LiH³⁺ along a magnetic field of 4.7e9 T

Nuclei of charges 3 and 1 are fixed on the z axis at −0.045 and 0.045, at distances r₁ and r₂ from the electron. In atomic units the nonrelativistic electron has H = ½(p + A)² − 10000 − 3/r₁ − 1/r₂, with A = 10000(−y, x, 0), so B = 20000, and the lowest Landau level is at 0. In the 3D continuum, enclose E, the lowest level with L_z = 0.

Bounds, including those on constants and percentages, are rounded outwards (lower ones down, upper ones up), as are the least and greatest depths. Gaps and percentages come from the printed numbers.

A share 0.04 of p²/2 holds the united charge's level n = 1 at −8/0.04, and lowers the Landau level by 10000(1 − √0.96) ≈ 202.04, so E ≥ −403.

The Landau level n costs 20000n. Let Vₙ(z) be the attraction's element between levels 0 and n. A unit charge at the origin has V₀ = 100·g, with ζ = 100·|z| and g = √π exp(ζ²) erfc ζ. That peaks at √(10000π) ≤ 178, where (Vₙ/V₀)² = 1/4, 9/64 and 25/256 for n = 1, 2, 3, and falls as 1/|z| − 0.00005/|z|³. On n ≥ 1, a computed matrix norm gives 1/r ≤ 1.61n√B, so the attraction uses at most 4·1.61/√20000 ≤ 0.046 of those levels' cost. Completing the square on them puts E between the lowest levels of the 1D wells V₀ (of all the nuclei) and
  W = V₀ + Y/0.954,  Y = Σ Vₙχₙ over all n ≥ 1.
Freezing z gives χₙ = Vₙ/(20000n), and Schur's test allows the smoothed χₙ = (20000n + ½p_z²)⁻¹Vₙ. The table's Y is summed from unrounded Vₙ.
z | axial attraction | V₀ | V₁ | V₂ | frozen Y | smoothed Y
−0.045 | ∞ | 543 | 266 | 200 | 6.2 | 3.1
0 | 88.9 | 86.8 | 1.92 | 0.12 | 1.8e-4 | 2.2e-4
0.045 | ∞ | 210 | 88.8 | 66 | 0.69 | 0.35
0.0475 | 432 | 169 | 52.0 | 32 | 0.18 | 0.15
0.05 | 232 | 141 | 32.0 | 17 | 0.061 | 0.065
0.055 | 130 | 106 | 13.8 | 5.0 | 0.010 | 0.015
0.065 | 77.3 | 72.4 | 3.81 | 0.72 | 7.4e-4 | 0.0012
0.095 | 41.4 | 41.0 | 0.412 | 0.019 | 8.5e-6 | 9.6e-6
0.245 | 15.3 | 15.3 | 0.0123 | 3.4e-5 | 7.6e-9 | 7.6e-9

A well of given area binds most as a delta function. With V₀ ≤ min(178, 1/distance) per unit charge, V₀'s part above 120 has area at most 8 ln(712/120), and the frozen term adds 0.046, making 14.3 at most. So E ≥ −120 − 14.3²/2 ≥ −223.

The nodes of u″ = −q²u, q² = 2(depth + ε), count the levels below ε. Take ε = −142 with the frozen W's greatest depth in each step, and ε = −74 with V₀'s least. Start from u′/u = 13.4 and 12.2, for the depths 52.2 and 0 further left, and carry q and u′/u unrounded.
z | greatest | q | final u′/u | least | q | final u′/u
−0.11 to −0.08 | 90.7 | 10.1i | 11.8 | 51.9 | 6.65i | 9.91
−0.08 to −0.063 | 158 | 5.66 | 9.36 | 90.4 | 5.73 | 8.00
−0.063 to −0.055 | 238 | 13.9 | 7.27 | 157 | 12.9 | 6.26
−0.055 to −0.05 | 339 | 19.8 | 5.11 | 237 | 18.1 | 4.49
−0.05 to −0.046 | 492 | 26.5 | 2.25 | 337 | 22.9 | 2.33
−0.046 to −0.042 | 550 | 28.6 | −1.02 | 401 | 25.6 | −0.288
−0.042 to −0.038 | 404 | 22.9 | −3.13 | 291 | 20.8 | −2.03
−0.038 to −0.032 | 293 | 17.4 | −5.04 | 202 | 16.0 | −3.62
−0.032 to −0.022 | 204 | 11.1 | −6.63 | 135 | 11.0 | −5.02
−0.022 to −0.01 | 136 | 3.46i | −7.04 | 100 | 7.21 | −6.01
−0.01 to 0.03 | 101 | 9.06i | −5.34 | 80.8 | 3.69 | −8.66
0.03 to 0.05 | 212 | 11.8 | −9.19 | 96.6 | 6.72 | −11.6
0.05 to 0.06 | 141 | 1.41i | −10.1 | 85.4 | 4.77 | −13.4
Beyond 0.06 the depths 85.6 and 0 add a node if u′/u < −10.6 and −12.2. With 0 and 1 nodes, −142 ≤ E ≤ −74.

With fine steps, and χ₁ to χ_N smoothed and used in the trial f(z)(|0⟩ + Σχₙ|n⟩):
N | lower | upper | gap/binding | seconds
0 | −105.91 | −105.69 | 0.21% | 0.6
1 | −105.873 | −105.797 | 0.072% | 0.6
3 | −105.863 | −105.826 | 0.035% | 0.5
10 | −105.859 | −105.837 | 0.021% | 0.5
40 | −105.859 | −105.839 | 0.019% | 0.6
Relative gaps use the electron's binding energy at the best upper bound, 105.839, or about 2880 eV. The adiabatic approximation, which keeps V₀ alone, has its level between −105.699 and −105.691. So the fine steps account for a gap of at most 0.0076%, and that approximation misses between 0.13% and 0.16% of the binding. The binding energy is overstated 3.8 times by the shared kinetic energy and 2.1 times by the delta-well inequality.

The adiabatic state has ⟨V₀⟩ ≈ 142, ⟨z⟩ ≈ −0.031 and √⟨z²⟩ ≈ 0.0729 (uncertified), and rms distance from the axis √(2/20000) ≈ 0.0100.

At spacing R the nuclei repel with 3/R:
R | E from | to | total from | to
0.0225 | −126.26 | −126.22 | 7.07 | 7.12
0.045 | −118.67 | −118.64 | −52.01 | −51.97
0.0675 | −111.60 | −111.57 | −67.16 | −67.12
0.09 | −105.86 | −105.83 | −72.53 | −72.49
0.135 | −98.13 | −98.10 | −75.91 | −75.87
0.18 | −93.90 | −93.87 | −77.24 | −77.20
0.36 | −89.12 | −89.09 | −80.79 | −80.75
These points don't bracket a minimum. A lone Li²⁺ with L_z = 0 has its lowest level between −86.20 and −86.18, below every total here.